Density-matrix bounds for diazomethane (H₂CNN) as the N1–N2 bond stretches, (10e, 9o)

The model geometry is planar C2v, with these bond lengths in Å: C–N1 1.29; N1–N2 1.14; each C–H 1.08. Angles: C–N1–N2 180°, H1–C–N1 118°. From there N1–N2 is set to r = 1, 1.14, 1.4, 1.7, 1.9, 2.3 and 2.9 Å, the pieces moving rigidly. At each point H is the Coulomb Hamiltonian of 10 electrons in the 9 natural orbitals of a ¹A₁ CASSCF/def2-SVP solution, with 6 inner orbitals (5 a₁, 1 b₂) kept full. This finite model is defined by its integrals in double precision, and its lower bounds say nothing about the continuum.

Orbitals at 1.14 Å (C2v labels; main atomic weights):
1 (a₁): σ(C–N1, N1–N2); N1 2s 51%, N2 2p 24%
2 (a₁): σ(C–N1, N1–N2); N1 2p 52%, N2 2p 28%
3 (b₁): π(C–N1, N1–N2); N1 2p 60%, C 2p 28%
4 (b₁): nonbonding π; N2 2p 57%, C 2p 41%
5 (b₂): in-plane π(N1–N2); N1 2p 57%, N2 2p 42%
6 (b₁): π*(C–N1, N1–N2); N1 2p 39%, N2 2p 30%, C 2p 30%
7 (b₂): in-plane π*(N1–N2); N2 2p 56%, N1 2p 40%
8 (a₁): σ*(C–N1, N1–N2); N1 2s 43%, N2 2p 21%, C 2p 16%
9 (a₁): σ*(C–N1, N1–N2); N1 2p 37%, C 2p 22%, C 2s 15%

E(r) is H's lowest singlet eigenvalue, in millihartree (mEh) from −147.724 hartree. The correlation energy will mean its depth below the restricted Hartree–Fock solution of H that is reached from Φ, the closed-shell determinant of these orbitals with most weight in that state. How do the lower bounds hold up along this path, and do MP2 or coupled cluster fall below them?

Energy bounds are rounded outwards (lower ones down, upper ones up), and MP2, CCSD and CCSD(T) energies towards E. The bounds' gaps, and the percentages that follow, come from the printed numbers.

⟨H⟩ is linear in the one- and two-electron density matrices (the moments), so its minimum under conditions that every state obeys is a lower bound, here certified in interval arithmetic. The minimizing moments are called the optimum. With annihilators a, occupations n = a†a and their total N, ⟨B†B⟩ ≥ 0 for any linear combination B of monomials aa (D), a†a† (Q) or a†a (G). For aaa (T1) or a†aa (T2), the three-electron terms cancel in ⟨B†B + BB†⟩ ≥ 0. The moments are spin-invariant, and obey the sum rules ⟨X(N − 10)⟩ = ⟨XS_z⟩ = 0 for X = 1 or a†a.

Full CI gives the trial state Ψ (¹A₁), which is numerically exact, so the gaps below are the lower bounds' own slack.
r | natural occupations | weight of Φ | correlation energy | E ≤
1 Å | 1.99 1.98 1.98 1.96 1.96 0.06 0.04 0.02 0.01 | 0.94 | 143 | −107.801
1.14 Å | 1.98 1.98 1.97 1.94 1.94 0.09 0.07 0.02 0.01 | 0.91 | 170 | −172.615
1.4 Å | 1.98 1.96 1.95 1.91 1.88 0.13 0.12 0.05 0.02 | 0.85 | 203 | −100.02
1.7 Å | 1.98 1.95 1.93 1.92 1.75 0.25 0.12 0.08 0.02 | 0.78 | 225 | 9.71
1.9 Å | 1.98 1.97 1.94 1.91 1.57 0.43 0.11 0.07 0.02 | 0.71 | 248 | 54.13
2.3 Å | 1.99 1.98 1.91 1.62 1.21 0.79 0.38 0.10 0.02 | 0.46 | 294 | 82.04
2.9 Å | 2.00 1.98 1.91 1.17 1.05 0.95 0.83 0.09 0.02 | 0.29 | 349 | 79.023

Lower bounds, with each gap as a share of the correlation energy:
r | DQ | DQG | DQG+T1 | DQG+T1+T2
1 Å | −817 (496%) | −126.24 (13%) | −115.65 (5.5%) | −108.591 (0.55%)
1.14 Å | −1084 (536%) | −196.2 (14%) | −183.17 (6.2%) | −173.870 (0.74%)
1.4 Å | −1591 (734%) | −134.1 (17%) | −117.01 (8.4%) | −102.64 (1.3%)
1.7 Å | −1965 (878%) | −35.9 (20%) | −14.6 (11%) | 5.26 (2.0%)
1.9 Å | −2056 (851%) | 9.8 (18%) | 30.9 (9.4%) | 49.74 (1.8%)
2.3 Å | −2392 (842%) | 54.4 (9.4%) | 69.95 (4.1%) | 79.64 (0.82%)
2.9 Å | −2580 (762%) | 61.49 (5.0%) | 74.08 (1.4%) | 78.053 (0.28%)
mean seconds | 0.1 | 0.2 | 0.5 | 3.9

Next is the DQG optimum, uncertified. An eigenvalue is the least value of a condition's mean square over B with coefficients of norm 1 (– if above −10⁻⁵). At 1.7 Å, 1.9 Å, 2.3 Å and 2.9 Å another singlet is so close that the optimum may resemble a mixture of states.
r | DQG gap | largest difference from Ψ's occupations | T1 eigenvalue | T2 eigenvalue | gap closed by T1
1 Å | 18.439 | 0.014 | −0.0071 | −0.010 | 57%
1.14 Å | 23.585 | 0.025 | −0.011 | −0.018 | 55%
1.4 Å | 34.08 | 0.060 | −0.017 | −0.032 | 50%
1.7 Å | 45.61 | 0.11 | −0.024 | −0.042 | 47%
1.9 Å | 44.33 | 0.16 | −0.028 | −0.050 | 48%
2.3 Å | 27.64 | 0.12 | −0.077 | −0.080 | 56%
2.9 Å | 17.533 | 0.046 | −0.10 | −0.13 | 72%

At 1.14 Å, Ψ has the leading weights |222220000⟩ 0.909, |222022000⟩ 0.019, |222200200⟩ 0.017 (digits are occupations of that point's natural orbitals, in order). The DQG optimum violates T1, for example on orbitals 3 [π(C–N1, N1–N2)], 4 [nonbonding π] and 6 [π*(C–N1, N1–N2)]. Take B₁ = a₄↓a₄↑a₃↑ and B₂ = a₆↓a₆↑a₃↑ (braces are anticommutators).
rounded mean of | Ψ | DQG
{B₁†, B₁} = n₃↑n₄↑n₄↓ + (1−n₃↑)(1−n₄↑)(1−n₄↓) = 1 − n₃↑ − n₄↑ − n₄↓ + n₃↑n₄↑ + n₃↑n₄↓ + n₄↑n₄↓ | 0.9478 | 0.9476
{B₂†, B₂} = n₃↑n₆↑n₆↓ + (1−n₃↑)(1−n₆↑)(1−n₆↓) | 0.0226 | 0.0227
{B₁†, B₂} = [n₃↑ + (1−n₃↑)]a†₄↑a†₄↓a₆↓a₆↑ = a†₄↑a†₄↓a₆↓a₆↑ | −0.1381 | −0.1574
In the last column the cross term's size exceeds the Cauchy–Schwarz limit √(0.9476×0.0227) = 0.1467. For B = B₁ + 5B₂, ⟨B†B + BB†⟩ = 0.9476 + 25×0.0227 − 10×0.1574 = −0.0589, against 0.1318 in Ψ. Alone, this 2×2 block gains next to nothing.

That optimum also violates T2, for example on orbitals 1 [σ(C–N1, N1–N2)], 4 [nonbonding π] and 6 [π*(C–N1, N1–N2)]. Take B₁ = a†₆↓a₄↑a₁↓ and B₂ = a†₁↑a₆↑a₄↑.
rounded mean of | Ψ | DQG
{B₁†, B₁} = n₁↓n₄↑(1−n₆↓) + (1−n₁↓)(1−n₄↑)n₆↓ = n₆↓ + n₁↓n₄↑ − n₁↓n₆↓ − n₄↑n₆↓ | 0.9427 | 0.9419
{B₂†, B₂} = (1−n₁↑)n₄↑n₆↑ + n₁↑(1−n₄↑)(1−n₆↑) | 0.0019 | 0.0002
{B₁†, B₂} = −[n₄↑ + (1−n₄↑)]a†₁↑a†₁↓a₆↓a₆↑ = −a†₁↑a†₁↓a₆↓a₆↑ | 0.0160 | 0.0468
In the last column the cross term's size exceeds the Cauchy–Schwarz limit √(0.9419×0.0002) = 0.0137. For B = B₁ − 13B₂, ⟨B†B + BB†⟩ = 0.9419 + 169×0.0002 − 26×0.0468 = −0.2411, against 0.8478 in Ψ. Alone, this 2×2 block gains next to nothing.

At 1.7 Å, where the DQG gap is largest in mEh, Ψ has the leading weights |222220000⟩ 0.784, |222202000⟩ 0.085, |222020200⟩ 0.028. The DQG optimum violates T2, for example on orbitals 2 [π(N1–N2)], 3 [σ(N1–N2)], 4 [π(C–N1)], 7 [π*(C–N1)] and 8 [σ*(N1–N2)]. Take B₁ = a†₃↑a₄↑a₂↑ and B₂ = a†₈↑a₇↑a₄↑.
rounded mean of | Ψ | DQG
{B₁†, B₁} = n₂↑(1−n₃↑)n₄↑ + (1−n₂↑)n₃↑(1−n₄↑) = n₃↑ − n₂↑n₃↑ + n₂↑n₄↑ − n₃↑n₄↑ | 0.031 | 0.038
{B₂†, B₂} = n₄↑n₇↑(1−n₈↑) + (1−n₄↑)(1−n₇↑)n₈↑ | 0.019 | 0.007
{B₁†, B₂} = −[n₄↑ + (1−n₄↑)]a†₂↑a†₈↑a₇↑a₃↑ = −a†₂↑a†₈↑a₇↑a₃↑ | −0.016 | −0.031
In the last column the cross term's size exceeds the Cauchy–Schwarz limit √(0.038×0.007) = 0.016. For B = B₁ + B₂, ⟨B†B + BB†⟩ = 0.038 + 0.007 − 2×0.031 = −0.017, against 0.018 in Ψ. Alone, this 2×2 block gives E ≥ −35.3, closing 1.3% of the gap.

That optimum also violates T1, for example on orbitals 2 [π(N1–N2)], 4 [π(C–N1)] and 7 [π*(C–N1)]. For B = a₇↑a₄↑a₂↑, {B†, B} = n₂↑n₄↑n₇↑ + (1−n₂↑)(1−n₄↑)(1−n₇↑) = 1 − n₂↑ − n₄↑ − n₇↑ + n₂↑n₄↑ + n₂↑n₇↑ + n₄↑n₇↑ has the mean 0.004 in Ψ, but −0.008 in that optimum. Alone, this inequality gives E ≥ −35.7, closing 0.4% of the gap.

At 2.9 Å, Ψ has the leading weights |222220000⟩ 0.288, |222202000⟩ 0.259, |222020200⟩ 0.204. The DQG optimum violates T2, for example on orbitals 4 [N2 2pπ], 5 [in-plane π(N1–N2)] and 6 [in-plane π*(N1–N2)]. Take B₁ = a†₅↓a₆↑a₄↑ and B₂ = a†₄↓a₆↑a₅↑.
rounded mean of | Ψ | DQG
{B₁†, B₁} = n₄↑(1−n₅↓)n₆↑ + (1−n₄↑)n₅↓(1−n₆↑) = n₅↓ − n₄↑n₅↓ + n₄↑n₆↑ − n₅↓n₆↑ | 0.493 | 0.296
{B₂†, B₂} = (1−n₄↓)n₅↑n₆↑ + n₄↓(1−n₅↑)(1−n₆↑) | 0.004 | −0.007
{B₁†, B₂} = −[n₆↑ + (1−n₆↑)]a†₄↑a†₄↓a₅↓a₅↑ = −a†₄↑a†₄↓a₅↓a₅↑ | 0.000 | −0.135
The last column's −0.007 for B₂ is already impossible, and the cross term makes it worse. For B = B₁ + 2B₂, ⟨B†B + BB†⟩ = 0.296 − 4×0.007 − 4×0.135 = −0.272, against 0.509 in Ψ. Alone, this 2×2 block, the better of two tried, gives E ≥ 61.51, closing 0.1% of the gap.

MP2, CCSD (iterated from the CISD amplitudes) and CCSD(T) are floating-point values for the same H, on the restricted Hartree–Fock solution that Φ relaxes to. A value below a lower bound is marked with the first rung that shows it. A ? means that the printed bounds do not decide. Unmarked values lie above E.
r | HOMO–LUMO gap (hartree) | MP2 | CCSD | CCSD(T)
1 Å | 0.68 | −96.6 | −105.4 | −106.81
1.14 Å | 0.59 | −159.3 | −168.2 | −171.02
1.4 Å | 0.52 | −66.8 | −91.9 | −98.0
1.7 Å | 0.45 | 52.3 | 22.2 | 8.69 ?
1.9 Å | 0.36 | 91.3 | 63.8 | 48.8 < DQG+T1+T2
2.3 Å | 0.25 | 169.7 | 83.45 | 81.62 ?
2.9 Å | 0.18 | 167.9 | 78.44 ? | 77.78 < DQG+T1+T2
CCSD(T) is below this H's exact energy at 1.9 Å and 2.9 Å, at 1.9 Å by at least 49.74 − 48.8 = 0.94 mEh (0.38% of the correlation energy).

One point's lower bound and another's upper bound enclose E(2.9 Å) − E(1.14 Å), which the trial energies put at 251.638.
conditions | at least | at most | width over that
DQG | 61.49 − (−172.615) = 234.105 | 79.023 − (−196.2) = 275.223 | 16%
DQG+T1 | 74.08 − (−172.615) = 246.695 | 79.023 − (−183.17) = 262.193 | 6.2%
DQG+T1+T2 | 78.053 − (−172.615) = 250.668 | 79.023 − (−173.870) = 252.893 | 0.88%
DQG proves that 1.14 Å is the lowest of these points in this orbital space, whereas DQ cannot rule out 1 Å, 1.4 Å, 1.7 Å, 1.9 Å, 2.3 Å or 2.9 Å.